A sum of squares for three coupled anharmonic coordinates

(a) A particle in three dimensions has H = −∇² + V with V = 2x²y² + 2x²z² + z⁴/4 + x²/4 + y² + z²/2 (ħ²/2m = 1). E₀ is its lowest energy. Enclose E₀ between a sum of squares and a Gaussian.
(b) As in (a), with V = 2x²y² + 2x²z² + z⁴/4 + x²/2 + y² + z²/2.
(c) As in (a), with V = 2x²y² + 2x²z² + z⁴/4 + 2x² + y² + z²/2.

Bounds are rounded outwards (lower ones down, upper ones up). Gaps and percentages come from the rounded numbers as printed.

(a) For any real vector field W, H = ΣAᵢ†Aᵢ + U with Aᵢ = ∂ᵢ + Wᵢ and U = V + div W − |W|². So E₀ ≥ min U.

W = (x/2, y/2, z/2) has div W = 3/2 and |W|² = x²/4 + y²/4 + z²/4, so
  U = 2x²y² + 2x²z² + z⁴/4 + 3y²/4 + z²/4 + 3/2
    = (1/4)(z² + 1/2)² + 2x²y² + 2x²z² + 3y²/4 + 23/16
and E₀ ≥ 23/16 > 1.437.

W = (x/2, y, z) has div W = 5/2 and |W|² = x²/4 + y² + z², so
  U = 2x²y² + 2x²z² + z⁴/4 − z²/2 + 5/2
    = (1/4)(z² − 1)² + 2x²y² + 2x²z² + 9/4
and E₀ ≥ 9/4 = 2.25.

Upper bound. Let ψ² be Gaussian with variances (α, β, δ) and mean 0, so that its kinetic energy is 1/(4α) + 1/(4β) + 1/(4δ). Here ⟨V⟩ = 2αβ + 2αδ + 3δ²/4 + α/4 + β + δ/2. With α = 1/3, β = 1/3 and δ = 1/3, E₀ ≤ (3/4 + 3/4 + 3/4) + (2/9 + 2/9 + 1/12 + 1/12 + 1/3 + 1/6) = 121/36 < 3.362.

So 2.250 ≤ E₀ ≤ 3.362, a gap of 34% of the zero-point energy. Numerically (uncertified) E₀ ≈ 3.2714. On the same scale the lower bounds 1.437 and 2.250 miss it by 56% and 31%, and the upper by 2.8%.

(b) W = (2x/3, 2y/3, 2z/3) has div W = 2 and |W|² = 4x²/9 + 4y²/9 + 4z²/9, so
  U = 2x²y² + 2x²z² + z⁴/4 + x²/18 + 5y²/9 + z²/18 + 2
    = (1/4)(z² + 1/9)² + 2x²y² + 2x²z² + x²/18 + 5y²/9 + 647/324
and E₀ ≥ 647/324 > 1.99.

W = (2x/3, y, 5z/6) has div W = 5/2 and |W|² = 4x²/9 + y² + 25z²/36, so
  U = 2x²y² + 2x²z² + z⁴/4 + x²/18 − 7z²/36 + 5/2
    = (1/4)(z² − 7/18)² + 2x²y² + 2x²z² + x²/18 + 3191/1296
and E₀ ≥ 3191/1296 > 2.46.

Upper bound. Here ⟨V⟩ = 2αβ + 2αδ + 3δ²/4 + α/2 + β + δ/2. With α = 1/3, β = 1/3 and δ = 1/3, E₀ ≤ (3/4 + 3/4 + 3/4) + (2/9 + 2/9 + 1/12 + 1/6 + 1/3 + 1/6) = 31/9 < 3.45.

So 2.46 ≤ E₀ ≤ 3.45, a gap of 29% of the zero-point energy. Numerically (uncertified) E₀ ≈ 3.369. On the same scale the lower bounds 1.99 and 2.46 miss it by 41% and 27%, and the upper by 2.4%.

(c) W = (x, y, z) has div W = 3 and |W|² = x² + y² + z², so
  U = 2x²y² + 2x²z² + z⁴/4 + x² − z²/2 + 3
    = (1/4)(z² − 1)² + 2x²y² + 2x²z² + x² + 11/4
and E₀ ≥ 11/4 = 2.75.

W = (7x/5, y, 4z/5) has div W = 16/5 and |W|² = 49x²/25 + y² + 16z²/25, so
  U = 2x²y² + 2x²z² + z⁴/4 + x²/25 − 7z²/50 + 16/5
    = (1/4)(z² − 7/25)² + 2x²y² + 2x²z² + x²/25 + 7951/2500
and E₀ ≥ 7951/2500 > 3.180.

Upper bound. Here ⟨V⟩ = 2αβ + 2αδ + 3δ²/4 + 2α + β + δ/2. With α = 3/10, β = 2/5 and δ = 2/5, E₀ ≤ (5/6 + 5/8 + 5/8) + (6/25 + 6/25 + 3/25 + 3/5 + 2/5 + 1/5) = 233/60 < 3.884.

So 3.180 ≤ E₀ ≤ 3.884, a gap of 18% of the zero-point energy. Numerically (uncertified) E₀ ≈ 3.8404. On the same scale the lower bounds 2.750 and 3.180 miss it by 28% and 17%, and the upper by 1.1%.